Five charged spinless bosons on a sphere around a monopole

Five charged spinless bosons move on a continuous sphere of radius R = 1.5 bohr, pierced evenly by one flux quantum (all Landau levels, no Zeeman term). In units of R and ħ²/mR², and with kinetic momenta π, H = Σ½πᵢ² + ΣV over ten pairs, with V = 1.5/r along the chord r. E is the lowest level with L = 7/2.

Bounds are rounded outwards (lower ones down, upper ones up); a tiny safety margin can shift even round values. Gaps come from the printed numbers.

Shells l = 1/2, 3/2, 5/2, 7/2, … have energies 0.25, 1.75, 4.25, 7.75, … This symmetry first occurs in the configuration (1/2)⁴(3/2), and has 1, 1, 1, 2, 3, 2, 5, … multiplets at kinetic energies 2.75, 4.25, 5.25, 5.75, 6.75, 7.25, 8.25, … So r ≤ 2 gives E ≥ 2.75 + 10 × 0.75 = 10.25.

In Legendre polynomials 1/r = ΣPₖ and r = 4/3 − (4/5)P₁ − (4/21)P₂ − … By exchange symmetry and angular momentum J, that state and the first of some other symmetries have these numbers of pairs.
pair | J | ⟨1/r⟩ = ⟨P₀⟩ + ⟨P₁⟩ + … | ⟨r⟩ | L = 7/2 | L = 3/2 | L = 1/2 | L = 5/2
(1/2)², symmetric | 1 | 1 + 1/9 = 10/9 | 56/45 | 6 | 6 | 6 | 10
(1/2)(3/2), symmetric | 1 | 1 − 2/9 + 1/5 = 44/45 | 464/315 | 0 | 3 | 15/4 | 0
(1/2)(3/2), symmetric | 2 | 1 + 2/5 + 1/25 = 36/25 | 176/175 | 4 | 1 | 1/4 | 0
For L = 7/2, first order is 2.75 + 1.5 × (6.6667 + 5.7600), so E ≤ 21.391. Bazley's V ≥ Π(ΠV⁻¹Π)⁻¹Π, with Π projecting on this configuration, puts 1/⟨r⟩ for ⟨1/r⟩, giving 2.75 + 1.5 × (4.8214 + 3.9773) ≈ 15.948, but the untouched levels start at 4.25, so only that much is proved.

Projecting V + c on all products under a kinetic cut leaves the others above cut − 10c. For example 1/(V + 0.4) ≈ 0.639 − 0.306P₁ − 0.110P₂ − 0.0557P₃ − … Against Rayleigh–Ritz there, relative to the Coulomb shift 14.8:
cut | multiplets | c | lower | upper | gap | time
5.75 | 3 | 0 | 5.750 | 19.169 | 91% | 7 ms
7.25 | 8 | 0 | 7.250 | 18.584 | 77% | 30 ms
9.75 | 19 | 0 | 9.750 | 18.105 | 56% | 50 ms
11.75 | 39 | 0 | 11.750 | 17.868 | 41% | 70 ms
14.75 | 88 | 0 | 14.750 | 17.699 | 20% | 0.16 s
18.25 | 181 | 0 | 16.976 | 17.614 | 4.3% | 0.47 s
22.25 | 364 | 0.4 | 17.069 | 17.565 | 3.4% | 1.8 s
At the last cut c = 0 would give 17.038. Altogether 17.069 ≤ E ≤ 17.565. In the trial state's main configurations, the projected (and trial) state has weight 0.484 (0.433) in (1/2)⁴(3/2), 0.340 (0.333) in (1/2)³(3/2)², 0.050 (0.063) in (1/2)³(3/2)(5/2), 0.029 (0.032) in (1/2)⁴(5/2) and 0.026 (0.031) in (1/2)(3/2)⁴, and its pairs average P₁ ≈ −0.050 (−0.061), P₂ ≈ −0.033 (−0.045) and P₃ ≈ −0.013 (−0.020).

The same method encloses those other symmetries' lowest levels.
symmetry | first in | first order | lowest level | against E
L = 3/2 | (1/2)⁴(3/2) | 2.75 + 1.5 × (6.6667 + 2.9333 + 1.4400) ≈ 19.310 | [16.35, 17.04] | 0.029 to 1.215 below
L = 1/2 | (1/2)⁴(3/2) | 2.75 + 1.5 × (6.6667 + 3.6667 + 0.3600) ≈ 18.790 | [16.17, 16.95] | 0.119 to 1.395 below
L = 5/2 | (1/2)⁵ | 1.25 + 1.5 × (11.1111) ≈ 17.917 | [14.46, 14.85] | 2.219 to 3.105 below